Density-matrix bounds for CSS as the C–S1 bond stretches, (8e, 7o)

The model geometry is linear, with these bond lengths in Å: C–S1 1.55; S1–S2 1.93. From there C–S1 is set to r = 1.3, 1.55, 1.9, 2.2, 2.6, 3.1 and 3.9 Å, the pieces moving rigidly. At each point H is the Coulomb Hamiltonian of 8 electrons in the 7 natural orbitals of a ¹A₁ CASSCF/def2-SVP solution, with 15 inner orbitals (9 a₁, 3 b₁, 3 b₂) kept full. This finite model is defined by its integrals in double precision, and its lower bounds say nothing about the continuum.

Orbitals at 1.55 Å (C2v labels; main atomic weights):
1 (a₁): σ(C–S1); C 2s 47%, S1 3p 40%
2 (a₁): mixed σ; C 2p 45%, C 2s 32%
3 (b₁), 4 (b₂): mixed π; S1 3p 48%, C 2p 37%
5 (b₁), 6 (b₂): π*(C–S1); C 2p 62%, S1 3p 30%
7 (a₁): σ*(C–S1, S1–S2); C 2p 38%, S1 3s 26%, non-valence 13%

E(r) is H's lowest singlet eigenvalue, in millihartree (mEh) from −832.434 hartree. The correlation energy will mean its depth below the restricted Hartree–Fock solution of H that is reached from Φ, the closed-shell determinant of these orbitals with most weight in that state. How do the lower bounds hold up along this path, and do MP2 or coupled cluster fall below them?

Energy bounds are rounded outwards (lower ones down, upper ones up), and MP2, CCSD and CCSD(T) energies towards E. The bounds' gaps, and the percentages that follow, come from the printed numbers.

⟨H⟩ is linear in the one- and two-electron density matrices (the moments), so its minimum under conditions that every state obeys is a lower bound, here certified in interval arithmetic. The minimizing moments are called the optimum. With annihilators a, occupations n = a†a and their total N, ⟨B†B⟩ ≥ 0 for any linear combination B of monomials aa (D), a†a† (Q) or a†a (G). For aaa (T1) or a†aa (T2), the three-electron terms cancel in ⟨B†B + BB†⟩ ≥ 0. The moments are spin-invariant, and obey the sum rules ⟨X(N − 8)⟩ = ⟨XS_z⟩ = 0 for X = 1 or a†a.

Full CI gives the trial state Ψ (¹A₁), which is numerically exact, so the gaps below are the lower bounds' own slack.
r | natural occupations | weight of Φ | correlation energy | E ≤
1.3 Å | 1.99 1.97 1.96 1.96 0.05 0.05 0.03 | 0.94 | 89.0 | −14.492
1.55 Å | 1.98 1.94 1.93 1.93 0.08 0.08 0.05 | 0.90 | 116 | −118.427
1.9 Å | 1.98 1.92 1.84 1.84 0.17 0.17 0.08 | 0.81 | 165 | −73.03
2.2 Å | 1.98 1.93 1.64 1.64 0.37 0.37 0.08 | 0.65 | 164 | −28.06
2.6 Å | 1.99 1.95 1.24 1.24 0.76 0.76 0.05 | 0.34 | 152 | −13.524
3.1 Å | 2.00 1.95 1.08 1.08 0.92 0.92 0.05 | 0.23 | 153 | −14.849
3.9 Å | 2.00 1.95 1.02 1.02 0.98 0.98 0.05 | 0.19 | 154 | −15.572

Lower bounds, with each gap as a share of the correlation energy:
r | DQ | DQG | DQG+T1 | DQG+T1+T2
1.3 Å | −459 (499%) | −21.32 (7.7%) | −18.03 (4.0%) | −14.944 (0.51%)
1.55 Å | −727 (525%) | −128.46 (8.6%) | −124.37 (5.1%) | −119.383 (0.82%)
1.9 Å | −891 (496%) | −90.16 (10%) | −85.01 (7.3%) | −75.55 (1.5%)
2.2 Å | −978 (579%) | −47.72 (12%) | −42.22 (8.6%) | −32.29 (2.6%)
2.6 Å | −1051 (683%) | −24.56 (7.3%) | −21.00 (4.9%) | −14.999 (0.97%)
3.1 Å | −1093 (705%) | −21.03 (4.0%) | −19.05 (2.7%) | −14.948 (0.065%)
3.9 Å | −1159 (742%) | −20.68 (3.3%) | −19.40 (2.5%) | −15.576 (0.0026%)
mean seconds | 0.05 | 0.1 | 0.2 | 0.8

Next is the DQG optimum, uncertified. An eigenvalue is the least value of a condition's mean square over B with coefficients of norm 1 (– if above −10⁻⁵).
r | DQG gap | largest difference from Ψ's occupations | T1 eigenvalue | T2 eigenvalue | gap closed by T1
1.3 Å | 6.828 | 0.0077 | −0.0088 | −0.015 | 48%
1.55 Å | 10.033 | 0.016 | −0.011 | −0.020 | 41%
1.9 Å | 17.13 | 0.034 | −0.019 | −0.028 | 30%
2.2 Å | 19.66 | 0.026 | −0.024 | −0.035 | 28%
2.6 Å | 11.036 | 0.063 | −0.030 | −0.049 | 32%
3.1 Å | 6.181 | 0.038 | −0.048 | −0.082 | 32%
3.9 Å | 5.108 | 0.028 | −0.049 | −0.083 | 25%

At 1.55 Å, Ψ has the leading weights |2222000⟩ 0.898, |2211110⟩ 0.020, |2202200⟩ 0.014 (digits are occupations of that point's natural orbitals, in order). The DQG optimum violates T1, for example on orbitals 1 [σ(C–S1)], 2 [mixed σ], 3 [mixed π], 5, 6 [π*(C–S1)] and 7 [σ*(C–S1, S1–S2)]. Take B₁ = a₇↓a₆↑a₃↑, B₂ = a₆↑a₅↑a₂↓ and B₃ = a₆↑a₅↑a₁↓ (braces are anticommutators).
rounded mean of | Ψ | DQG
{B₁†, B₁} = n₃↑n₆↑n₇↓ + (1−n₃↑)(1−n₆↑)(1−n₇↓) = 1 − n₃↑ − n₆↑ − n₇↓ + n₃↑n₆↑ + n₃↑n₇↓ + n₆↑n₇↓ | 0.0292 | 0.0365
{B₂†, B₂} = n₂↓n₅↑n₆↑ + (1−n₂↓)(1−n₅↑)(1−n₆↑) | 0.0130 | 0.0111
{B₃†, B₃} = n₁↓n₅↑n₆↑ + (1−n₁↓)(1−n₅↑)(1−n₆↑) | 0.0075 | 0.0080
{B₁†, B₂} = −[n₆↑ + (1−n₆↑)]a†₃↑a†₇↓a₅↑a₂↓ = −a†₃↑a†₇↓a₅↑a₂↓ | 0.0144 | 0.0169
{B₁†, B₃} = −[n₆↑ + (1−n₆↑)]a†₃↑a†₇↓a₅↑a₁↓ = −a†₃↑a†₇↓a₅↑a₁↓ | −0.0055 | −0.0043
{B₂†, B₃} = [n₅↑n₆↑ − (1−n₅↑)(1−n₆↑)]a†₂↓a₁↓ = −(1 − n₅↑ − n₆↑)a†₂↓a₁↓ | −0.0029 | −0.0098
For B = B₁ − 2B₂ − 2B₃, the last column gives ⟨B†B + BB†⟩ = 0.0365 + 4×0.0111 + 4×0.0080 − 4×0.0169 + 4×0.0043 − 8×0.0098 = −0.0159, against 0.0524 in Ψ. Alone, this 3×3 block gives E ≥ −128.37, closing 0.9% of the gap.

That optimum also violates T2, for example on orbitals 4 [mixed π] and 5, 6 [π*(C–S1)]. Take B₁ = a†₅↓a₆↑a₄↓ and B₂ = a†₅↑a₆↑a₄↑.
rounded mean of | Ψ | DQG
{B₁†, B₁} = n₄↓(1−n₅↓)n₆↑ + (1−n₄↓)n₅↓(1−n₆↑) = n₅↓ − n₄↓n₅↓ + n₄↓n₆↑ − n₅↓n₆↑ | 0.0198 | 0.0069
{B₂†, B₂} = n₄↑(1−n₅↑)n₆↑ + (1−n₄↑)n₅↑(1−n₆↑) | 0.0097 | 0.0035
{B₁†, B₂} = −[n₆↑ + (1−n₆↑)]a†₄↓a†₅↑a₅↓a₄↑ = −a†₄↓a†₅↑a₅↓a₄↑ | −0.0030 | −0.0071
In the last column the cross term's size exceeds the Cauchy–Schwarz limit √(0.0069×0.0035) = 0.0049. For B = B₁ + B₂, ⟨B†B + BB†⟩ = 0.0069 + 0.0035 − 2×0.0071 = −0.0038, against 0.0235 in Ψ. Alone, this 2×2 block gains next to nothing.

At 2.2 Å, where the DQG gap is largest in mEh, Ψ has the leading weights |2222000⟩ 0.645, |2220020⟩ 0.088, |2202200⟩ 0.088. The DQG optimum violates T1, for example on orbitals 3, 4 [mixed π] and 5, 6 [π*(C–S1, S1–S2)]. Take B₁ = a₅↓a₄↑a₃↑ and B₂ = a₆↑a₄↓a₄↑.
rounded mean of | Ψ | DQG
{B₁†, B₁} = n₃↑n₄↑n₅↓ + (1−n₃↑)(1−n₄↑)(1−n₅↓) = 1 − n₃↑ − n₄↑ − n₅↓ + n₃↑n₄↑ + n₃↑n₅↓ + n₄↑n₅↓ | 0.012 | 0.006
{B₂†, B₂} = n₄↑n₄↓n₆↑ + (1−n₄↑)(1−n₄↓)(1−n₆↑) | 0.005 | 0.000
{B₁†, B₂} = −[n₄↑ + (1−n₄↑)]a†₃↑a†₅↓a₆↑a₄↓ = −a†₃↑a†₅↓a₆↑a₄↓ | 0.000 | −0.009
In the last column B₂ has a mean square of about zero, which by Cauchy–Schwarz leaves no room for such a cross term. For B = B₁ + B₂, ⟨B†B + BB†⟩ = 0.006 + 0.000 − 2×0.009 = −0.012, against 0.017 in Ψ. Alone, this 2×2 block gains next to nothing.

That optimum also violates T2, for example on orbitals 3, 4 [mixed π] and 5, 6 [π*(C–S1, S1–S2)]. Take B₁ = a†₄↓a₄↑a₃↑ and B₂ = a†₅↓a₆↑a₄↑.
rounded mean of | Ψ | DQG
{B₁†, B₁} = n₃↑n₄↑(1−n₄↓) + (1−n₃↑)(1−n₄↑)n₄↓ = n₄↓ + n₃↑n₄↑ − n₃↑n₄↓ − n₄↑n₄↓ | 0.011 | 0.011
{B₂†, B₂} = n₄↑(1−n₅↓)n₆↑ + (1−n₄↑)n₅↓(1−n₆↑) | 0.005 | 0.000
{B₁†, B₂} = −[n₄↑ + (1−n₄↑)]a†₃↑a†₅↓a₆↑a₄↓ = −a†₃↑a†₅↓a₆↑a₄↓ | 0.000 | −0.009
In the last column B₂ has a mean square of about zero, which by Cauchy–Schwarz leaves no room for such a cross term. For B = B₁ + B₂, ⟨B†B + BB†⟩ = 0.011 + 0.000 − 2×0.009 = −0.007, against 0.016 in Ψ. Alone, this 2×2 block gains next to nothing.

At 3.9 Å, Ψ has the leading weights |2211110⟩ 0.244, |2222000⟩ 0.192, |2220020⟩ 0.183. The DQG optimum violates T1, for example on orbitals 3, 4 [mixed π] and 5, 6 [π*(C–S1, S1–S2)]. Take B₁ = a₆↑a₅↓a₅↑ and B₂ = a₅↑a₄↑a₃↓.
rounded mean of | Ψ | DQG
{B₁†, B₁} = n₅↑n₅↓n₆↑ + (1−n₅↑)(1−n₅↓)(1−n₆↑) = 1 − n₅↑ − n₅↓ − n₆↑ + n₅↑n₅↓ + n₅↑n₆↑ + n₅↓n₆↑ | 0.376 | 0.237
{B₂†, B₂} = n₃↓n₄↑n₅↑ + (1−n₃↓)(1−n₄↑)(1−n₅↑) | 0.042 | 0.084
{B₁†, B₂} = [n₅↑ + (1−n₅↑)]a†₅↓a†₆↑a₄↑a₃↓ = a†₅↓a†₆↑a₄↑a₃↓ | 0.125 | 0.166
In the last column the cross term's size exceeds the Cauchy–Schwarz limit √(0.237×0.084) = 0.141. For B = B₁ − 2B₂, ⟨B†B + BB†⟩ = 0.237 + 4×0.084 − 4×0.166 = −0.091, against 0.044 in Ψ. Alone, this 2×2 block gains next to nothing.

MP2, CCSD (iterated from the CISD amplitudes) and CCSD(T) are floating-point values for the same H, on the restricted Hartree–Fock solution that Φ relaxes to. A value below a lower bound is marked with the first rung that shows it. A – means that the method was not run, the reference being too poor, or did not converge. Unmarked values lie above E.
r | HOMO–LUMO gap (hartree) | MP2 | CCSD | CCSD(T)
1.3 Å | 0.69 | −5.7 | −12.80 | −13.75
1.55 Å | 0.55 | −110.1 | −113.3 | −116.98
1.9 Å | 0.37 | −85.2 < DQG+T1 | −57.5 | −69.7
2.2 Å | 0.30 | 94.3 | −22.6 | −60.9 < DQG
2.6 Å | 0.28 | 116.7 | – | –
3.1 Å | 0.28 | 116.7 | – | –
3.9 Å | 0.28 | 116.3 | – | –
MP2 is below this H's exact energy at 1.9 Å, by at least −75.55 − (−85.2) = 9.65 mEh (5.8% of the correlation energy). CCSD(T) is below this H's exact energy at 2.2 Å, by at least −32.29 − (−60.9) = 28.61 mEh (17% of the correlation energy).

One point's lower bound and another's upper bound enclose E(3.9 Å) − E(1.55 Å), which the trial energies put at 102.855.
conditions | at least | at most | width over that
DQG | −20.68 − (−118.427) = 97.747 | −15.572 − (−128.46) = 112.888 | 15%
DQG+T1 | −19.40 − (−118.427) = 99.027 | −15.572 − (−124.37) = 108.798 | 9.5%
DQG+T1+T2 | −15.576 − (−118.427) = 102.851 | −15.572 − (−119.383) = 103.811 | 0.93%
DQG proves that 1.55 Å is the lowest of these points in this orbital space, whereas DQ cannot rule out 1.3 Å, 1.9 Å, 2.2 Å, 2.6 Å, 3.1 Å or 3.9 Å.